Pairing of 6 active spin-½ fermions in momentum shells of a periodic square: quasi-spin bounds

Above one frozen level, the model keeps five levels at ε = 0, 1, 3, 4, 7 (in model units), with room for 4, 4, 4, 8, 4 time-reversed pairs. Of the 6 spin-½ fermions, two in level 1 stay unpaired (seniority 2), and their fixed energy 0 is left out. With p_j pairs in level j, and S₊ = Σ S_j₊ creating a pair in any state,
H = 2 p₂ + 6 p₃ + 8 p₄ + 14 p₅ − G S₊S₋, G = 0.8.
Bound the lowest energy E in this sector.

Bounds are rounded outwards (lower ones down, upper ones up), and the terms that go into them to the safe side. Gaps come from the printed numbers, unless stated otherwise.

Blocking leaves Ω = 2, 4, 4, 8, 4 places for 2 pairs. The levels are quasi-spins 1, 2, 2, 4, 2, with S_j₊S_j₋ = p_j(Ω_j − p_j + 1). The Fermi sea p = (2, 0, 0, 0, 0) gives E ≤ 0 − 0.8·(2·1) = −1.6. The total quasi-spin is ≤ 11, so its Casimir gives S₊S₋ ≤ 2·21 = 42 and E ≥ 0 − 0.8·42 = −33.6. The state φ that attains 42 fills each level to 1/11, and has energy (1/11)·152 − 33.6 ≤ −19.78.

Schur complement. The state φ draws 2 of 22 places without replacement, so its energy variance is (2·20/21)·[1456/22 − (152/22)²] ≤ 35.136. Orthogonal to φ the quasi-spin is ≤ 10, so S₊S₋ ≤ 1·20 and H ≥ 0 − 0.8·20 = −16. With φ's energy rounded down, the lower root of (−19.782 − E)(−16 − E) = 35.136 gives E ≥ −24.12.

Cooper pairs as bosons. Since p_j ≥ S_j₊S_j₋/Ω_j, Cauchy–Schwarz shows that each pair has at least the energy z, for any z < 0 with G Σ Ω_j/(2ε_j − z) ≤ 1. At z = −11.709 that sum is 0.8·(2/11.709 + 4/13.709 + 4/17.709 + 8/19.709 + 4/25.709) < 1, so E ≥ 2·(−11.709) ≥ −23.42.

Two-level pieces. Write H as a sum of four pieces, each with one step of the spectrum and a share of G, so that E is at least the sum of their minima. With q pairs above level k, a piece is tridiagonal in q, for two quasi-spins that Perron–Frobenius makes maximal.
k | piece | quasi-spins | q | lowest ≥
1 | 2 q − 0.144 S₊S₋ | 1, 10 | 0 to 2 | −2.745
2 | 4 q − 0.336 S₊S₋ | 3, 8 | 0 to 2 | −9.273
3 | 2 q − 0.152 S₊S₋ | 5, 6 | 0 to 2 | −4.756
4 | 6 q − 0.168 S₊S₋ | 9, 2 | 0 to 2 | −6.175
Piece 1 has diagonal (−0.288, −1.168, −1.472) and off-diagonal −0.144·(√40, √76). Shifted by 2.745, its pivots are 2.46, 1.24, 0.0015 > 0.
Piece 2 has diagonal (−3.36, −3.392, −2.08) and off-diagonal −0.336·(√160, √180). Shifted by 9.273, its pivots are 5.91, 2.83, 0.0025 > 0.
Piece 3 has diagonal (−2.736, −1.344, 0.656) and off-diagonal −0.152·(√216, √220). Shifted by 4.756, its pivots are 2.02, 0.941, 0.013 > 0.
Summing all four, E ≥ −22.95.

Barta. No off-diagonal element of H is positive, so E is at least the least local energy Hψ/ψ of any ψ > 0. With the amplitude Π x_j^p_j on each placement of the 2 pairs, Hψ/ψ = Σ 2ε_j p_j − G[2 + (Σ p_j/x_j)(Σ (Ω_j − p_j) x_j)]. For x = 1, 0.8541, 0.6612, 0.5941, 0.4554, the five lowest of the 15 fillings p and the highest are
(0, 0, 0, 0, 2): 28 − 0.8·(2 + 4.39175·13.7248) ≥ −21.821
(0, 2, 0, 0, 0): 4 − 0.8·(2 + 2.34165·12.9274) ≥ −21.818
(2, 0, 0, 0, 0): 0 − 0.8·(2 + 2·12.6356) ≥ −21.817
(0, 0, 0, 2, 0): 16 − 0.8·(2 + 3.36644·13.4474) ≥ −21.816
(0, 0, 2, 0, 0): 12 − 0.8·(2 + 3.02481·13.3132) ≥ −21.816
(1, 0, 0, 0, 1): 14 − 0.8·(2 + 3.19588·13.1802) ≥ −21.298
So E ≥ −21.821.

The projected BCS state (S₁₊ + 0.86 S₂₊ + 0.67 S₃₊ + 0.6 S₄₊ + 0.45 S₅₊)²|blocked⟩/2! has a squared norm of about 51.4, the t² coefficient of (1 + t)² (1 + 0.7396 t)⁴ (1 + 0.4489 t)⁴ (1 + 0.36 t)⁸ (1 + 0.2025 t)⁴. It has ⟨p⟩ ≈ 0.367, 0.558, 0.349, 0.565, 0.161 and, from unrounded values, Σ 2ε_j⟨p_j⟩ ≤ 9.98377 and ⟨S₊S₋⟩ ≥ 39.62552, so E ≤ 9.98377 − 0.8·39.62552 ≤ −21.7166. Barta's least and greatest local energies Hψ/ψ for a converged ψ > 0 (15 components, 10 ms) give −21.7178 ≤ E ≤ −21.7177, with ⟨p⟩ ≈ 0.368, 0.559, 0.346, 0.561, 0.165. That upper bound is a gain of 20.1177 on the sea, of which this projected state misses 0.0055%.

The column G = 0.8 gives the gap from each lower bound above to −21.7177, as a share of that gain. The other two use their own gains, and retuned, unrounded bounds.
method | G = 0.2 | G = 0.8 | G = 3.2 | time
Casimir | 725% | 59% | 12% | <1 ms
Schur | 566% | 12% | 0.10% | <1 ms
bosons | 70% | 8.5% | 5.6% | 0.1 s
two-level pieces | 122% | 6.1% | 0.32% | 50 ms
Barta | 29% | 0.51% | 0.021% | 20 ms